Weighted clusters for the spin-1/2 XXZ model in a field on the J₁–J₂ face-centred cubic lattice, J = (1, 0.2), Δ = 0.5, h = 1.5

Spins 1/2 sit on the infinite J₁–J₂ face-centred cubic lattice. Its 3D cell has one site (A), and A(1,0,0) is A shifted by (1,0,0) cells. Each cell's nine bonds form two symmetry classes:
class 1, J₁ = 1: A–A(1,0,0), A–A(0,1,0), A–A(0,0,1), A–A(1,−1,0), A–A(1,0,1), A–A(0,1,1) (first neighbours, making a connected net)
class 2, J₂ = 0.2: A–A(1,1,1), A–A(1,−1,1), A–A(1,−1,−1) (second neighbours, making separate nets)
H = Σ J (SˣᵢSˣⱼ + SʸᵢSʸⱼ + Δ SᶻᵢSᶻⱼ) − h Σ Sᶻᵢ counts each bond once, with Δ = 0.5, h = 1.5 and ħ = 1. Bound the ground-state energy per site, e.

Bounds are rounded outwards (lower ones down, upper ones up), and a tiny safety margin can shift even round values. Gaps and percentages come from the printed numbers.

Let t₁, t₂ be the means of ⟨SˣSˣ + SʸSʸ⟩ over each class, z₁, z₂ those of ⟨SᶻSᶻ⟩ over each class and m that of ⟨Sᶻ⟩ over the sites. Then e = 6t₁ + 0.6 t₂ + 3z₁ + 0.3 z₂ − 1.5 m. Let each bond take the field (5/44)|J| from each end. One bond splits by its total Sᶻ, with levels −0.625, 0.375, 1/88, 21/88 in class 1; −0.125, 0.075, 1/440, 21/440 in class 2. Term by term, e ≥ −6 × 0.625 − 3 × 0.125 = −4.1250.

Any state bounds e from above. These repeat a unit along the given cell vectors, perhaps with commuting or disjoint gates on top, so that interval arithmetic can evaluate them on the infinite lattice.
optimized unit | repeated by | e ≤
four unentangled spins | (1,1,1) (1,0,2) (1,−1,−1) | −0.5602
four spins with 36 commuting gates exp(−iθSᶻSᶻ), one a bond, in local axes | (1,1,1) (1,0,2) (1,−1,−1) | −0.6595
one 8-site cluster | (2,0,0) (1,0,2) (1,−2,0) | −0.6106
one 8-site cluster joined by two 4-site gates | (2,0,0) (1,0,2) (1,−2,0) | −0.6405

For Anderson's cluster bound, spread one cell's total couplings, 6 for t₁, 0.6 for t₂, 3 for z₁, 0.3 for z₂ and −1.5 for m, over the matching terms in a cluster, to make an operator W. Averaged over its symmetry copies, ⟨W⟩ = e in the ground state, so e ≥ λ for its lowest eigenvalue λ. The weights can be tuned, and other terms added with weights that cancel over equivalent places, since neither changes that average. These are six of 50 clusters tried with tuned weights, each the best trade-off of bound and simplicity in its size range, except V, picked as a weaker contrast:
I, a 5-site simplex: A, A(1,0,0), A(0,0,−1), A(1,−1,0), A(0,−1,−1)
II, a 5-site simplex with two of its 38 neighbours: A, A(1,0,0), A(0,0,−1), A(1,−1,0), A(0,−1,−1), A(0,−1,0), A(−1,0,−1)
III, a 5-site simplex with four of its 38 neighbours: A, A(1,0,0), A(0,0,−1), A(1,−1,0), A(0,−1,−1), A(0,1,0), A(0,−1,0), A(1,0,1), A(−1,0,−1)
IV, a tetrahedron with eight of its 36 neighbours: A, A(1,0,0), A(0,0,−1), A(0,−1,−1), A(−1,0,−1), A(1,−1,0), A(1,−1,−1), A(0,−1,0), A(0,−1,−2), A(1,−2,−1), A(−1,−1,−1), A(−1,−1,−2)
V, a class-2 square with eight of its 49 neighbours: A, A(1,1,1), A(2,0,0), A(1,−1,−1), A(0,1,0), A(0,0,−1), A(1,1,0), A(1,−1,0), A(1,0,1), A(1,0,−1), A(2,−1,0), A(2,0,1)
VI, a 6-site simplex with eight of its 38 neighbours: A, A(1,0,0), A(0,0,−1), A(1,−1,0), A(0,−1,−1), A(1,−1,−1), A(0,−1,0), A(−1,0,−1), A(0,−1,−2), A(1,−2,−1), A(−1,−1,−1), A(0,−2,−1), A(−1,−1,−2), A(0,−2,−2)

The table has certified lower bounds on e, with the number of free weights in brackets. The gap is from a row's best bound to the best trial state's energy, relative to that energy's magnitude, 0.6595.
cluster | sites | bonds by class | equal weights | tuned weights | added pair terms | added three-site terms | gap | seconds
I | 5 | 8+2 | −1.2816 | −1.1601 (3) | none free | −1.1251 (7) | 71% | 0.2
II | 7 | 14+3 | −1.1295 | −0.9652 (22) | −0.9645 (24) | −0.9317 (84) | 41% | 0.7
III | 9 | 20+6 | −1.0684 | −0.8868 (10) | none free | −0.8719 (36) | 32% | 2
IV | 12 | 31+9 | −0.9853 | −0.8217 (49) | −0.8178 (73) | not run | 24% | 19
V | 12 | 24+12 | −1.1590 | none free | none free | none free | 76% | 0.5
VI | 14 | 40+13 | −0.9199 | −0.7825 (26) | −0.7788 (34) | not run | 18% | 33
On VI, tuned weights close 53% of the gap from −0.9199 and added pair terms 1.4%. The 9 sites of III beat the 12 of V by 0.2871.

Number the sites of I from 1 to 5. Each row's terms share its weight evenly.
for | terms | equal weight | mean in a ground state of that W | tuned weight
t₁ | 1–2, 1–3, 1–4, 1–5 | 3 | −0.001 | 3.884
t₁ | 2–3, 2–4, 3–5, 4–5 | 3 | −0.345 | 2.116
t₂ | 2–5, 3–4 | 0.6 | 0.196 | 0.6
z₁ | 1–2, 1–3, 1–4, 1–5 | 1.5 | −0.0001 | 2.663
z₁ | 2–3, 2–4, 3–5, 4–5 | 1.5 | −0.152 | 0.337
z₂ | 2–5, 3–4 | 0.3 | 0.054 | 0.3
m | 1 | −0.3 | 0.499 | −0.675
m | 2, 3, 4, 5 | −1.2 | 0.0002 | −0.825
Equal weights let t₁ be −0.345 on 2–3 but −0.001 on the equivalent 1–2. Tuning gives these two terms the weights 0.53 and 0.97, and both means become −0.163 in a mixture of the tuned W's lowest states. For total Sᶻ = −1/2, 1/2, 3/2, 5/2, W's lowest levels are −1.1599, −1.1602, −1.1604, 0.0750, and no other sector goes below the least of them. With these rounded weights, interval Cholesky factorization proves W ≥ −1.1605, so e ≥ −1.1605. The table's −1.1601 comes from a separate certificate, with the weights tuned to seven decimals.

The best lower bound is the table's entry for VI with added pair terms, whose certificate isn't printed. So −0.7788 ≤ e ≤ −0.6595, which is 0.0993 to 0.2186 below the unentangled state's −0.5602.
uncertified mean | optimum of cluster VI | best trial state | difference × coefficient in e
t₁ | −0.0987 | −0.0872 | 0.0690
t₂ | 0.0629 | 0.0746 | 0.0070
z₁ | −0.0185 | −0.0019 | 0.0498
z₂ | 0.0227 | 0.0178 | −0.0015
m | 0.1170 | 0.1206 | −0.0054
The last column adds up to 0.1189, which differs from cluster VI's gap of 0.1193 owing to rounding.

Retuning cluster IV, without added terms, at other values of h gives these bounds, beside some of its uncertified means:
h | e ≥ | m
0 | −0.7342 | 0.00
0.5 | −0.7440 | 0.04
1 | −0.7733 | 0.08
2 | −0.8869 | 0.15
2.5 | −0.9681 | 0.18
3.5 | −1.1810 | 0.26
Used as a trial state at another h, the original ground state has energy e + (−m)(h − 1.5), which can't be below that row's bound. Since e ≤ −0.6595, h = 3.5 gives m ≤ (−1.1810 + 0.6595)/(−2) ≤ 0.261 and h = 0 gives m ≥ (−0.7342 + 0.6595)/1.5 ≥ −0.050.